How low can the lattice energy of rigid-ion Mg₄N₂O be, over all crystal structures?

Ions are modelled as classical hard spheres with central point charges: Mg²⁺ of radius 0.7 Å, N³⁻ of radius 1.45 Å and O²⁻ of radius 1.4 Å. Two ions that don't overlap have the energy Z_i Z_j/r, with r in Å, so the unit is e²/(4πε₀ Å), about 14.4 eV. The radii only define a model, which needn't reproduce a real compound. Bound E₀, the infimum of the Ewald energy per formula unit over all periodic arrangements with the composition Mg₄N₂O, at any density and with any cell.

Bounds are rounded outwards (lower ones down, upper ones up), and the separate crystals' energies up. Gaps come from the printed bounds, as does the final percentage saved, which is rounded up.

Onsager spreads each charge over its ion's surface. By Newton's theorem no pair energy changes, and the total with the self-energies Z²/(2R) is a nonnegative field energy. So E₀ ≥ −(16/0.7 + 18/1.45 + 4/1.4)/2 ≈ −(22.8571 + 12.4138 + 2.8571)/2 ≥ −19.07. Shells of like sign may overlap, since that only lowers their repulsion. So the cations' shells can grow by δ if the anions' shrink by δ. The best δ solves 16/(0.7 + δ)² = 18/(1.45 − δ)² + 4/(1.4 − δ)², and δ = 0.29 gives E₀ ≥ −(16/0.99 + 18/1.16 + 4/1.11)/2 ≈ −(16.1616 + 15.5172 + 3.6036)/2 ≥ −17.65.

The contact distances are Mg–Mg 1.4, Mg–N 2.15, Mg–O 2.1, N–N 2.9, N–O 2.85, O–O 2.8, and the radius ratios are 0.48 and 0.50. Each structure type (or its antitype) below has its free parameters tuned within a range and is shrunk until ions touch. Only the nearest shells are listed.
type | N around Mg | O around Mg | touching, to 0.5% | volume (Å³) | E, at most
spinel | 3 at 2.15, 1 at 3.72 | 1 at 2.11, 3 at 3.76 | Mg–N | 90.4 | −14.742
K₂NiF₄ (c/a = 2.8) | 0.5 at 2.15, 2 at 2.63 | 1 at 2.10, 0.5 at 2.15 | Mg–N, Mg–O | 104 | −13.228
The first is Fd-3m (origin choice 1) with a = 8.977, O at (0, 0, 0), N at (5/8, 5/8, 5/8), Mg at (0.386, 0.386, 0.386). Separate crystals, Mg₃N₂ (corundum type, −11.6404) + MgO (rock salt type, −3.3286), give −14.969, which is lower.
The spinel type lies 2.908 above the better smearing bound. No shells overlap in it, so all of that is field energy.

More generally, replace each pair energy by a smooth h_ij(r) that is no larger beyond contact. If the matrix of Fourier transforms ĥ_ij(k) is positive semidefinite, the sum of h over all pairs and self-pairs is a sum of squares over k, so E₀ ≥ −[4h_MgMg(0) + 2h_NN(0) + h_OO(0)]/2. A semidefinite program takes h_ij as a Gaussian-smoothed pair energy plus a polynomial in r² times a Gaussian, and interval arithmetic verifies it. Its dual is the relaxed optimum, a set of neighbour shells (uncertified, and counted only above 0.02 neighbours) that no crystal need have. Gaps are relative to the best lattice energy found.
method | N touching Mg | O touching Mg | h_MgMg(0), h_NN(0), h_OO(0) | lower bound | gap | seconds (per Gaussian width)
ionic radii | – | – | 5.714, 6.207, 2.857 | −19.07 | 27% | –
shifted radii | – | – | 4.040, 7.759, 3.604 | −17.65 | 18% | –
degree 3 | 5.02 | 1.81 | 3.571, 7.168, 3.332 | −15.98 | 6.8% | 1.1
degree 7 | 4.74 | 1.65 | 3.5814, 6.9841, 3.2416 | −15.768 | 5.3% | 1.5
degree 15 | 4.69 | 1.62 | 3.587140, 6.956853, 3.229737 | −15.747 | 5.2% | 4.0
degree 23 | 4.69 | 1.62 | 3.5871, 6.9562, 3.2294 | −15.746 | 5.2% | 9.6
So −15.746 ≤ E₀ ≤ −14.969.

nearest shells | relaxed optimum | spinel type
Mg around Mg | 9.62 at 2.59, 16.8 at 3.92 | 3 at 2.89, 6 at 3.18
N around Mg | 4.69 at 2.15, 13.3 at 4.11 | 3 at 2.15, 1 at 3.72
O around Mg | 1.62 at 2.10, 4.62 at 4.05 | 1 at 2.11, 3 at 3.76
N around N | 8.31 at 2.99, 7.93 at 4.24 | 6 at 3.17, 12 at 5.50
O around N | 3.83 at 2.93, 3.08 at 4.19 | 6 at 3.72, 8 at 5.83
O around O | 1.4 at 4.13, 9.87 at 5.23 | 4 at 3.89, 12 at 6.35
Without the hard cores between like charges, the gap grows by less than a hundredth of itself.

So forming Mg₄N₂O from the separate crystals above can save at most 5.2% of their lattice energy.